Casimir bounds for Ni₁₂ as a 12-site fragment of the honeycomb lattice

All 12 sites are Ni²⁺ (s = 1). H = Σ J Sᵢ·Sⱼ over 13 bonds (model values, cm⁻¹):
J = 8 on 1–2, 1–3, 2–4, 3–6, 4–5, 4–7, 6–7, 6–8, 7–9, 8–11, 9–10, 9–12, 11–12
Bound E₀, the lowest of its 531,441 energies, by splitting H into solvable pieces.

Bounds are rounded outwards (lower ones down, upper ones up). Gaps, the slack and its shares come from the printed numbers.

If H is a sum of pieces, E₀ is at least the sum of their lowest eigenvalues. S(A) sums the spins on the sites A, so S(A)² = Σ s(s+1) + 2Σ Sᵢ·Sⱼ. Two such spins of sizes a and b, coupled to c (written a ⊗ b → c), have S(A)·S(B) = [c(c+1) − a(a+1) − b(b+1)]/2. Images are under (1 11)(2 12)(3 8)(4 9)(5 10).

Minimizing each bond, E₀ ≥ −13×8×1×(1 + 1) = −208. That would need S₄·S(2,5,7) = −3×2 = −6, below its minimum −4.

A star is a site with some of its neighbours. A linear program shares the couplings among stars:
  8 S₄·S(2,5,7) ≥ −8×1×(3 + 1) = −32; likewise S₉·S(7,10,12)
  8 S₆·S(3,7,8) ≥ −8×1×(3 + 1) = −32
  8 S₁·S(2,3) ≥ −8×1×(2 + 1) = −24; likewise S₁₁·S(8,12)
So E₀ ≥ −2×32 − 32 − 2×24 = −144.

Any state's mean energy bounds E₀ from above. A collinear state with 2, 3, 5, 7, 8, 10, 12 down satisfies every bond and gives −13×8 = −104. In a coupled state Sᵢ acts as gᵢS(A) (projection theorem), with g = 1 at first. Joining A to B adds the energy K times the product S(A)·S(B), where K = Σ J gᵢgⱼ over the bonds between them:
  Align S(2,3) to 2: g = 1/2.
  Align S(5,7) to 2: g = 1/2.
  Align S(8,12) to 2: g = 1/2.
  S₁ with S(2,3), 1 ⊗ 2 → 1: product (2 − 2 − 6)/2 = −3, K = 2×8×(1/2) = 8, energy −24; g scales by (2 − 3)/2 = −1/2 and 3/2.
  S(8,12) with S₁₁, 2 ⊗ 1 → 1: product (2 − 6 − 2)/2 = −3, K = 2×8×(1/2) = 8, energy −24; g scales by (6 − 3)/2 = 3/2 and −1/2.
  S(1,2,3) with S(5,7), 1 ⊗ 2 → 3: product (12 − 2 − 6)/2 = 2, K = 0, energy 0; g scales by (2 + 2)/12 = 1/3 and 2/3.
  S(1,2,3,5,7) with S₄, 3 ⊗ 1 → 2: product (6 − 12 − 2)/2 = −4, K = 8×(1/4) + 2×8×(1/3) = 22/3, energy −88/3; g scales by (12 − 4)/6 = 4/3 and −1/3.
  S(1…5,7) with S(8,11,12), 2 ⊗ 1 → 3: product (12 − 6 − 2)/2 = 2, K = 0, energy 0; g scales by (6 + 2)/12 = 2/3 and 1/3.
  S(1…5,7,8,11,12) with S₆, 3 ⊗ 1 → 2: product (6 − 12 − 2)/2 = −4, K = 8×(2/9) + 8×(8/27) + 8×(1/4) = 166/27, energy −664/27; g scales by (12 − 4)/6 = 4/3 and −1/3.
  S(1…8,11,12) with S₁₀, 2 ⊗ 1 → 3: product (12 − 6 − 2)/2 = 2, K = 0, energy 0; g scales by (6 + 2)/12 = 2/3 and 1/3.
  S(1…8,10,11,12) with S₉, 3 ⊗ 1 → 2: product (6 − 12 − 2)/2 = −4, K = 8×(64/243) + 8×(1/3) + 8×(2/9) = 1592/243, energy −6368/243.
So E₀ ≤ −2×24 − 88/3 − 664/27 − 6368/243 < −128.13, with S = 2.

method | certified E₀ | relative gap to −136.65
13 bonds | ≥ −208.00 | 52%
+ 22 stars | ≥ −144.00 | 5.4%
+ mixtures of S(A)², S(B)², S(A)·S(B) on pairs, ≤ 6 connected sites, stars or bicliques (1 s) | ≥ −144.00 | 5.4%
SDP, ⟨O†O⟩ ≥ 0 for O linear in the spins (36 moments, <0.1 s) | ≥ −208.01 | 52%
SDP, O quadratic (1167 moments, 2 s) | ≥ −138.03 | 1.0%
collinear | ≤ −104.00 | 24%
coupled | ≤ −128.13 | 6.2%
matrix-product state (80 multiplets kept, S = 2, 1 s) | ≤ −136.65 | 0

Uncertified ⟨Sᵢ·Sⱼ⟩, averaged over images, in the matrix-product state (coupled state in brackets): −1.436 (−1.500) on 1–2, −1.423 (−1.500) on 1–3, −1.232 (−0.944) on 2–4, −1.267 (−0.944) on 3–6, −1.435 (−1.333) on 4–5, −1.144 (−1.193) on 4–7, −1.208 (−1.185) on 6–7. The last split's slack, −136.65 + 144 = 7.35, divides among its pieces by how far their means in that state (from unrounded correlations) exceed their minima:
piece | mean | minimum | share with images
8 S₄·S(2,5,7) | −30.5 | −32 | 41%
8 S₁·S(2,3) | −22.87 | −24 | 31%
8 S₆·S(3,7,8) | −29.93 | −32 | 28%